Binary alloy on the three-layer fcc(111) film, with V₁, V₁′, V₁″, V₃″, ε_A and ε_B

The infinite three-layer fcc(111) film consists of the integer points (x, y, z) with x − y ≡ z mod 3 and z = 0, 2 (type A) or 1 (type B), with metric R² = x² + xy + y² + 2z². Each site has an occupation n = 0 or 1, and H = Σ V nᵢnⱼ, counting each pair once, with couplings labelled by symmetry class. A solute atom also costs ε_A on type A and ε_B on type B. A solute atom has n = 1, and a host atom n = 0.

class | R² | example | pairs per site
1 | 3 | (0,0,0) to (1,1,0), A–A | 2
1′ | 3 | (0,0,0) to (1,0,1), A–B | 2
1″ | 3 | (1,0,1) to (0,2,1), B–B | 1
3″ | 9 | (0,0,0) to (0,1,2), A–A, Δz = ±2 | 1

Bound the least energy per site E₀ at each concentration θ from 0 to 1, for (V₁, V₁′, V₁″, V₃″, ε_A, ε_B) = (−8, 6, 3, 1, 0, 0), (5, 1, −3, 3, 4, 0), (8, −5, 1, 2, 0, 5) and (8, −9, 5, 2, 4, 0).

With spatial averages θ = ⟨n⟩ and P = ⟨nᵢnⱼ⟩, the energy per site is E = 2V₁P₁ + 2V₁′P₁′ + V₁″P₁″ + V₃″P₃″ + (2/3)ε_A θ_A + (1/3)ε_B θ_B. An inequality that holds in every state of a small cluster can be averaged over all the cluster's symmetry images. That makes it a linear constraint on these moments in any configuration, periodic or not. Below, a, b, c, … are the values on a cluster's sites, in order, and brackets give the classes of their pairs. Coexisting domains of two structures attain the chord between their points (θ, E). Kanamori's method proves a chord to be E₀ by writing E minus the chord as a sum of nonnegative terms. Overall θ = (2θ_A + θ_B)/3.

For (−8, 6, 3, 1, 0, 0), E = −16P₁ + 12P₁′ + 3P₁″ + P₃″. A search of periodic cells suggests these structures, with moments (θ_A, θ_B, P₁, P₁′, P₁″, P₃″):
I: the pure host; (0, 0, 0, 0, 0, 0); θ = 0, E = 0
II: solute atoms only where z ≡ 0 mod 3 (3-site cell); (1/2, 0, 1/2, 0, 0, 0); θ = 1/3, E = −8
III: solute atoms on type A and host atoms on type B; (1, 0, 1, 0, 0, 1); θ = 2/3, E = −15
IV: host atoms only where 3x + z ≡ 1, 4 mod 9 (9-site cell); (1, 1/3, 1, 1/3, 0, 1); θ = 7/9, E = −11
V: host atoms only where 3x + z ≡ 1 mod 9 (9-site cell); (1, 2/3, 1, 2/3, 1/3, 1); θ = 8/9, E = −6
VI: the pure solute; (1, 1, 1, 1, 1, 1); θ = 1, E = 0

On the pair a (0,0,0), b (1,1,0) [types AA; in class 1], L₁ = ⟨a(1−b)⟩ = θ_A − P₁ ≥ 0.
Chord I–II is exact, as E + 24θ = 16L₁ + 8θ_B + 12P₁′ + 3P₁″ + P₃″ ≥ 0.
On (0,0,0), (0,1,2) [types AA; in class 3″], L₂ = ⟨(1−a)(1−b)⟩ = 1 − 2θ_A + P₃″ ≥ 0.
Chord II–III is exact, as E − (−21θ − 1) = 16L₁ + L₂ + 7θ_B + 12P₁′ + 3P₁″ ≥ 0.
On (0,0,0), (1,0,1) [types AB; in class 1′], L₃ = ⟨(1−a)(1−b)⟩ = 1 − θ_A − θ_B + P₁′ ≥ 0.
Chord III–IV is exact, as E − (36θ − 39) = L₂ + 12L₃ + 10(1 − θ_A) + 16(1 − P₁) + 3P₁″ ≥ 0.
On the equilateral triangle a (1,0,1), b (2,1,1), c (0,2,1) [types BBB; all pairs in class 1″], the integer N = a+b+c has ⟨N⟩ = 3θ_B and ⟨N²⟩ = 3θ_B + 6P₁″, so (N−1)(N−2) ≥ 0 gives L₄ = 1 − 3θ_B + 3P₁″ ≥ 0.
Chord IV–V is exact, as E − (45θ − 46) = L₂ + 12L₃ + L₄ + 16(1 − θ_A) + 16(1 − P₁) ≥ 0.
On (1,0,1), (0,2,1) [types BB; in class 1″], L₅ = ⟨(1−a)(1−b)⟩ = 1 − 2θ_B + P₁″ ≥ 0.
Chord V–VI is exact, as E − (54θ − 54) = L₂ + 12L₃ + 3L₅ + 22(1 − θ_A) + 16(1 − P₁) ≥ 0.

The formation energies E are −8 (II), −15 (III), −11 (IV) and −6 (V). A linear program at fixed θ also bounds E₀, starting from the range that the one-site moments leave each term alone (Fréchet's inequalities). At the θ of II, III, IV and V these already give E₀ ≥ −8, −15, −11 and −6, which they attain. The L add nothing there.

For (5, 1, −3, 3, 4, 0), E = (8/3)θ_A + 10P₁ + 2P₁′ − 3P₁″ + 3P₃″. The candidates are:
I: θ = 0, E = 0
VII: host atoms on type A and solute atoms on type B; (0, 1, 0, 0, 1, 0); θ = 1/3, E = −3
VIII: solute atoms only at (0,0,0), (1,0,1), (2,1,1), (0,2,1), (1,3,1), (2,0,2), with periods (2,2,0), (−2,4,0) (12-site cell); (1/4, 1, 0, 1/4, 1, 0); θ = 1/2, E = −11/6
IX: host atoms only where 3x + z ≡ 0, 2, 3, 5 mod 9 (9-site cell); (1/3, 1, 0, 1/3, 1, 1/9); θ = 5/9, E = −10/9
X: host atoms only where x − y ≡ 0, 2 mod 6 (6-site cell); (1/2, 1, 1/6, 1/2, 1, 1/6); θ = 2/3, E = 3/2
XI: host atoms only where 3x + z ≡ 0, 2 mod 9 (9-site cell); (2/3, 1, 1/3, 2/3, 1, 4/9); θ = 7/9, E = 43/9
XII: host atoms only at (0,0,0), (2,0,2), with periods (2,2,0), (−2,4,0) (12-site cell); (3/4, 1, 1/2, 3/4, 1, 1/2); θ = 5/6, E = 7
VI: θ = 1, E = 44/3

On the sites of L₅, L₆ = ⟨a(1−b)⟩ = θ_B − P₁″ ≥ 0.
Chord I–VII is exact, as E + 9θ = 3L₆ + (26/3)θ_A + 10P₁ + 2P₁′ + 3P₃″ ≥ 0.
Chord VII–VIII is exact, as E − (7θ − 16/3) = 2L₃ + (1/3)(1 − θ_B) + 10P₁ + 3(1 − P₁″) + 3P₃″ ≥ 0.
On the tetrahedron a (0,0,0), b (1,1,0), c (−1,2,0), d (0,1,2) [types AAAA; ab, ac, bc in class 1; ad, bd, cd in 3″], N = a+b+c+d has ⟨N⟩ = 4θ_A and ⟨N²⟩ = 4θ_A + 6P₁ + 6P₃″, so (N−1)(N−2) ≥ 0 gives L₇ = 1 − 4θ_A + 3P₁ + 3P₃″ ≥ 0.
Chord VIII–IX is exact, as E − (13θ − 25/3) = 2L₃ + L₇ + (7/3)(1 − θ_B) + 7P₁ + 3(1 − P₁″) ≥ 0.
On (2,−1,0), (0,0,0), (1,1,0) [types AAA; all pairs in class 1], (a+b+c−1)(a+b+c−2) ≥ 0 gives L₈ = 1 − 3θ_A + 3P₁ ≥ 0.
Chord IX–X is exact, as E − ((47/2)θ − 85/6) = 2L₃ + L₇ + (7/3)L₈ + (35/6)(1 − θ_B) + 3(1 − P₁″) ≥ 0.
On the sites of L₇, N = a+b+c+d has ⟨N⟩ = 4θ_A and ⟨N²⟩ = 4θ_A + 6P₁ + 6P₃″, so (N−2)(N−3) ≥ 0 gives L₉ = 3 − 8θ_A + 3P₁ + 3P₃″ ≥ 0.
Chord X–XI is exact, as E − ((59/2)θ − 109/6) = 2L₃ + (7/3)L₈ + L₉ + (47/6)(1 − θ_B) + 3(1 − P₁″) ≥ 0.
On the sites of L₁, L₁₀ = ⟨(1−a)(1−b)⟩ = 1 − 2θ_A + P₁ ≥ 0.
Chord XI–XII is exact, as E − (40θ − 79/3) = 2L₃ + L₉ + 7L₁₀ + (34/3)(1 − θ_B) + 3(1 − P₁″) ≥ 0.
Chord XII–VI is exact, as E − (46θ − 94/3) = 3L₂ + 2L₃ + 10L₁₀ + (40/3)(1 − θ_B) + 3(1 − P₁″) ≥ 0.
The formation energies E − (44/3)θ are −71/9 (VII), −55/6 (VIII), −250/27 (IX), −149/18 (X), −179/27 (XI) and −47/9 (XII). At θ = 5/9 the linear program's bound, with Fréchet's inequalities always kept, drops from −10/9 to −13/9 without L₇. No other single L matters there.

For (8, −5, 1, 2, 0, 5), E = (5/3)θ_B + 16P₁ − 10P₁′ + P₁″ + 2P₃″. The candidates are:
I: θ = 0, E = 0
XIII: solute atoms only at (0,0,0), (1,0,1), (1,3,1), (2,0,2), with periods (2,2,0), (−2,4,0) (12-site cell); (1/4, 1/2, 0, 1/6, 1/6, 0); θ = 1/3, E = −2/3
XIV: solute atoms only at (0,0,0), (1,0,1), (2,1,1), (1,3,1), (2,0,2), with periods (2,2,0), (−2,4,0) (12-site cell); (1/4, 3/4, 0, 1/4, 1/2, 0); θ = 5/12, E = −3/4
IX: θ = 5/9, E = −4/9
X: θ = 2/3, E = 2/3
XI: θ = 7/9, E = 20/9
XII: θ = 5/6, E = 25/6
VI: θ = 1, E = 32/3

On the regular tetrahedron a (2,−1,0), b (0,0,0), c (1,1,0), d (1,0,1) [types AAAB; ab, ac, bc in 1; ad, bd, cd in 1′], N = a+b+c−d has ⟨N⟩ = 3θ_A − θ_B and ⟨N²⟩ = 3θ_A + θ_B + 6P₁ − 6P₁′, so N(N−1) ≥ 0 gives L₁₁ = θ_B + 3P₁ − 3P₁′ ≥ 0.
On a (0,0,0), b (1,1,0), c (−1,2,0), d (1,0,1), e (−1,1,1), f (0,2,1), g (0,1,2) [types AAABBBA], add these lines, whose means follow the arrows:
  a + b + c + g → 4θ_A
  −(ad + ae + bd + bf + ce + cf + dg + eg + fg) → −9P₁′
  de + df + ef → 3P₁″
  ag + bg + cg → 3P₃″
Over 2⁷ states the least sum is 0, so L₁₂ = 4θ_A − 9P₁′ + 3P₁″ + 3P₃″ ≥ 0.
Chord I–XIII is exact, as E + 2θ = (7/3)L₁₁ + (1/3)L₁₂ + 9P₁ + P₃″ ≥ 0.
On the rhombus a (0,0,0), b (1,0,1), c (−1,1,1), d (0,1,2) [types ABBA; ab, ac, bd, cd in 1′; bc in 1″; ad in 3″], N = a−b−c+d has ⟨N⟩ = 2θ_A − 2θ_B and ⟨N²⟩ = 2θ_A + 2θ_B − 8P₁′ + 2P₁″ + 2P₃″, so N(N+1) ≥ 0 gives L₁₃ = 2θ_A − 4P₁′ + P₁″ + P₃″ ≥ 0.
Chord XIII–XIV is exact, as E − (−θ − 1/3) = (1/3)L₇ + 2L₁₁ + L₁₃ + 9P₁ ≥ 0.
On the sites of L₃, L₁₄ = ⟨a(1−b)⟩ = θ_A − P₁′ ≥ 0.
Chord XIV–IX is exact, as E − ((11/5)θ − 5/3) = L₅ + (2/3)L₇ + (44/15)L₁₁ + (6/5)L₁₄ + (26/5)P₁ ≥ 0.
Chord IX–X is exact, as E − (10θ − 6) = L₅ + (2/3)L₇ + (4/3)L₈ + (10/3)L₁₁ + 3(1 − θ_B) ≥ 0.
Chord X–XI is exact, as E − (14θ − 26/3) = L₅ + (4/3)L₈ + (2/3)L₉ + (10/3)L₁₁ + (13/3)(1 − θ_B) ≥ 0.
Chord XI–XII is exact, as E − (35θ − 25) = L₅ + (2/3)L₉ + 14L₁₀ + 10L₁₄ + 8(1 − θ_B) ≥ 0.
Chord XII–VI is exact, as E − (39θ − 85/3) = 16L₁₀ + 2L₁₃ + 2L₁₄ + (34/3)(1 − θ_B) + (1 − P₁″) ≥ 0.
The formation energies E − (32/3)θ are −38/9 (XIII), −187/36 (XIV), −172/27 (IX), −58/9 (X), −164/27 (XI) and −85/18 (XII). At θ = 7/9 the linear program's bound drops from 20/9 to 2 without L₉. No other single L matters there.

For (8, −9, 5, 2, 4, 0), E = (8/3)θ_A + 16P₁ − 18P₁′ + 5P₁″ + 2P₃″. The candidates are:
I: θ = 0, E = 0
XV: solute atoms only where 4x − y ≡ 0, 1, 4, 5 mod 15 (15-site cell); (1/5, 2/5, 0, 2/15, 1/15, 1/15); θ = 4/15, E = −7/5
XIII: θ = 1/3, E = −3/2
XIV: θ = 5/12, E = −4/3
XVI: host atoms only at (0,0,0), (3,0,0), (2,1,1), (2,0,2), (1,2,2), with periods (2,2,0), (−2,4,0) (12-site cell); (1/2, 3/4, 1/6, 5/12, 1/2, 1/6); θ = 7/12, E = −2/3
XVII: host atoms only where 4x − y ≡ 0, 1, 2, 5, 12 mod 15 (15-site cell); (3/5, 4/5, 4/15, 8/15, 3/5, 1/3); θ = 2/3, E = −1/15
XI: θ = 7/9, E = 1
XII: θ = 5/6, E = 5/2
VI: θ = 1, E = 23/3

On (0,0,0), (0,−1,1), (1,0,1) [types ABB; ab, ac in 1′; bc in 1″], (b+c−a)(b+c−a−1) ≥ 0 gives L₁₅ = θ_A − 2P₁′ + P₁″ ≥ 0.
Chord I–XV is exact, as E + (21/4)θ = (7/4)L₁₁ + (5/12)L₁₂ + (3/4)L₁₃ + 3L₁₅ + (43/4)P₁ ≥ 0.
Chord XV–XIII is exact, as E − (−(3/2)θ − 1) = L₄ + (7/2)L₁₁ + (1/6)L₁₂ + (3/2)L₁₃ + (11/2)P₁ ≥ 0.
On the regular tetrahedron a (0,0,0), b (0,−1,1), c (1,0,1), d (−1,1,1) [types ABBB; ab, ac, ad in 1′; bc, bd, cd in 1″], N = b+c+d−a has ⟨N⟩ = −θ_A + 3θ_B and ⟨N²⟩ = θ_A + 3θ_B − 6P₁′ + 6P₁″, so (N−1)(N−2) ≥ 0 gives L₁₆ = 1 + 2θ_A − 3θ_B − 3P₁′ + 3P₁″ ≥ 0.
Chord XIII–XIV is exact, as E − (2θ − 13/6) = (7/12)L₇ + (49/12)L₁₁ + (1/4)L₁₃ + (19/12)L₁₆ + 2P₁ ≥ 0.
Chord XIV–XVI is exact, as E − (4θ − 3) = L₅ + (2/3)L₇ + (14/3)L₁₁ + (4/3)L₁₆ ≥ 0.
Chord XVI–XVII is exact, as E − ((36/5)θ − 73/15) = (13/5)L₅ + (32/15)L₈ + (16/5)L₁₁ + 2L₁₃ + (2/15)L₁₆ ≥ 0.
On (0,0,0), (1,1,0), (1,0,1) [types AAB; ab in 1; ac, bc in 1′], (a+b−c)(a+b−c−1) ≥ 0 gives L₁₇ = θ_B + P₁ − 2P₁′ ≥ 0.
On a (0,0,0), b (1,1,0), c (−1,2,0), d (1,0,1), e (0,1,2) [types AAABA], add:
  −(a + b + e) − 2c → −5θ_A
  d → θ_B
  ab + ac + bc → 3P₁
  −(ad + bd + de) → −3P₁′
  ae + be + ce → 3P₃″
Over 2⁵ states the least sum is −2, so L₁₈ = 2 − 5θ_A + θ_B + 3P₁ − 3P₁′ + 3P₃″ ≥ 0.
Chord XVII–XI is exact, as E − ((48/5)θ − 97/15) = 5L₅ + (2/15)L₉ + (58/15)L₁₁ + (12/5)L₁₇ + (8/15)L₁₈ ≥ 0.
Chord XI–XII is exact, as E − (27θ − 20) = 5L₅ + (2/3)L₉ + 13L₁₀ + 16L₁₄ + L₁₇ ≥ 0.
Chord XII–VI is exact, as E − (31θ − 70/3) = 3L₅ + 16L₁₀ + 2L₁₃ + 10L₁₄ + (13/3)(1 − θ_B) ≥ 0.
The formation energies E − (23/3)θ are −31/9 (XV), −73/18 (XIII), −163/36 (XIV), −185/36 (XVI), −233/45 (XVII), −134/27 (XI) and −35/9 (XII). At θ = 7/9 the linear program's bound drops from 1 to 62/63 without L₁₇. No other single L matters there.

The searches whose results were kept took 0.9 s.